Is Seidl's plan optimal for three electrons with a softened Coulomb repulsion?

On a continuous line, the unit cells from x = 0 to 12 have constant densities ρ = A 0.25, B 0.4, C 0.3, D 0.25, E 0.2, F 0.25, G 0.3, H 0.4, J 0.25, K 0.2, L 0.1, M 0.1. Pairs at distance d repel with w = 1/√(d² + 25). V is the least mean repulsion of any plan, a joint distribution of the 3 positions with density ρ.

Bounds on V are rounded outwards (lower ones down, upper ones up), and percentages come from the printed numbers. Numbers after “at least” are rounded down, and those after “within” up, as is the constant κ.

With ∫xρ = 15.8 and ∫x²ρ = 113.30, the mean d² of a pair is at most (113.30 − 249.64/3) ≈ 30.1, which would need a fixed centre of mass. As w is falling and convex in d², V ≥ 0.404.

The running totals of ρ are 0.25, 0.65, 0.95, 1.2, 1.4, 1.65, 1.95, 2.35, 2.6, 2.8, 2.9, 3. Seidl's plan puts particles where they reach t, t + 1 and t + 2, for t uniform in (0, 1), moving linearly through
t | positions | repulsion, at the unrounded positions
0 | 0, 3.2, 7.13 | 0.441
0.2 | 0.8, 4, 7.63 | 0.449
0.25 | 1, 4.25, 7.75 | 0.451
0.35 | 1.25, 4.75, 8 | 0.451
0.4 | 1.38, 5, 8.2 | 0.449
0.6 | 1.88, 5.8, 9 | 0.441
0.65 | 2, 6, 9.25 | 0.437
0.8 | 2.5, 6.5, 10 | 0.431
0.9 | 2.83, 6.83, 11 | 0.414
0.95 | 3, 7, 11.5 | 0.406
1 | 3.2, 7.13, 12 | 0.399
Integrating over t gives V ≤ 0.43783688. The plan would be optimal if w were convex in d, but w is concave below d ≈ 3.54. The tangent at d = 6.37 stays under w down to 0, and using it on that stretch makes w convex and gives V ≥ 0.42676522. The two differ because neighbours come within 3.20.

A plan on cell centres becomes a continuous one, with the same distances, when all particles slide together across their cells. This one gives V ≤ 0.43628:
probability | cells | d | repulsion, rounded
0.2 | AEJ | 4, 8, 4 | 0.15617 + 0.10600 + 0.15617 = 0.41834
0.05 | AGH | 6, 7, 1 | 0.12804 + 0.11625 + 0.19612 = 0.44041
0.05 | BFK | 4, 8, 4 | 0.15617 + 0.10600 + 0.15617 = 0.41834
0.05 | BFL | 4, 9, 5 | 0.15617 + 0.09713 + 0.14142 = 0.39472
0.25 | BGH | 5, 6, 1 | 0.14142 + 0.12804 + 0.19612 = 0.46558
0.05 | BHH | 6, 6, 0 | 0.12804 + 0.12804 + 0.20000 = 0.45608
0.05 | CDJ | 1, 6, 5 | 0.19612 + 0.12804 + 0.14142 = 0.46558
0.1 | CDK | 1, 7, 6 | 0.19612 + 0.11625 + 0.12804 = 0.44041
0.05 | CFL | 3, 8, 5 | 0.17150 + 0.10600 + 0.14142 = 0.41892
0.1 | CFM | 3, 9, 6 | 0.17150 + 0.09713 + 0.12804 = 0.39667
0.05 | DDK | 0, 6, 6 | 0.20000 + 0.12804 + 0.12804 = 0.45608

For a lower bound, take any plan and round each coordinate up or down at random, independently and without bias, to a mesh of spacing h. That adds a variance of h²/6 on average, so if w″ ≤ κ the repulsion rises by at most κh²/6 for each pair, or κh²/2 in all. Here w″ peaks at d² = 37.5, and κ = 0.00162 suffices. Whatever the plan, each cell's weight goes equally to its ends, giving node occupations m. So for any potential u on the nodes, the rounded plan costs at least the mesh bound, Σmu + min(repulsion − Σu), minimized over all their configurations. For h = 1, with an optimal u rounded:
x = 0, 1, 2, 3, 4, 5, 6, 7, 8, 9, 10, 11, 12: m = 0.125, 0.325, 0.35, 0.275, 0.225, 0.225, 0.275, 0.35, 0.325, 0.225, 0.15, 0.1, 0.05; u = 0.03271, 0.05771, 0.08329, 0.10536, 0.1147, 0.11527, 0.11472, 0.11136, 0.09528, 0.06971, 0.04469, 0.02107, 0
Rounded down, Σmu is 0.258698 and the minimum is 0.175643, with particles at 2, 6 and 12.

Finer meshes, with upper bounds from sliding plans across cells of side h (the best of which stands for V in gap/V), give
h | nodes | mesh bound | κh²/2, rounded up | V ≥ | V ≤ | gap/V | time
1 | 13 | 0.43434 | 0.00081 | 0.43353 | 0.43628 | 0.63% | 0.01 s
1/2 | 25 | 0.43492 | 0.00021 | 0.43471 | 0.43541 | 0.16% | 0.01 s
1/4 | 49 | 0.435064 | 0.000051 | 0.435013 | 0.435181 | 0.039% | 0.02 s
1/8 | 97 | 0.435103 | 0.000013 | 0.435090 | 0.435133 | 0.0099% | 0.08 s
1/16 | 193 | 0.4351146 | 0.0000032 | 0.4351114 | 0.4351212 | 0.0023% | 0.4 s
1/32 | 385 | 0.43511707 | 0.00000080 | 0.43511627 | 0.43511871 | 0.00056% | 4 s

In the finest mesh plan, particles can coincide, and the centre of mass has variance 0.47, against 1.2 in Seidl's. A particle's mean distance to its nearest neighbour, by its cell, is (uncertified)
cell | A | B | C | D | E | F | G | H | J | K | L | M
Seidl's plan | 3.21 | 3.67 | 4.00 | 3.35 | 3.27 | 3.21 | 3.63 | 3.67 | 3.21 | 3.34 | 3.83 | 4.51
mesh plan | 4.24 | 4.74 | 2.34 | 0.65 | 3.60 | 3.62 | 1.62 | 1.24 | 4.15 | 5.13 | 4.80 | 5.42

The best of these bounds are 0.43511627 ≤ V ≤ 0.43511871, so Seidl's plan is too high by at least 0.62%. Changing the range in w = 1/√(d² + s), and taking the better of the mesh h = 1/16 and the bounds from Seidl's plan:
s | V ≥ | V ≤ | Seidl's plan | which is
2.25 | 0.6495 | 0.6496 | 0.6496 | optimal, as the tangent at d = 1.91 leaves w unchanged at all its distances
9 | 0.554337 | 0.554350 | 0.554350 | within 0.0024%, but not proved optimal
64 | 0.31686 | 0.31687 | 0.32038 | too high by at least 1.1%
225 | 0.18851 | 0.18852 | 0.18961 | too high by at least 0.57%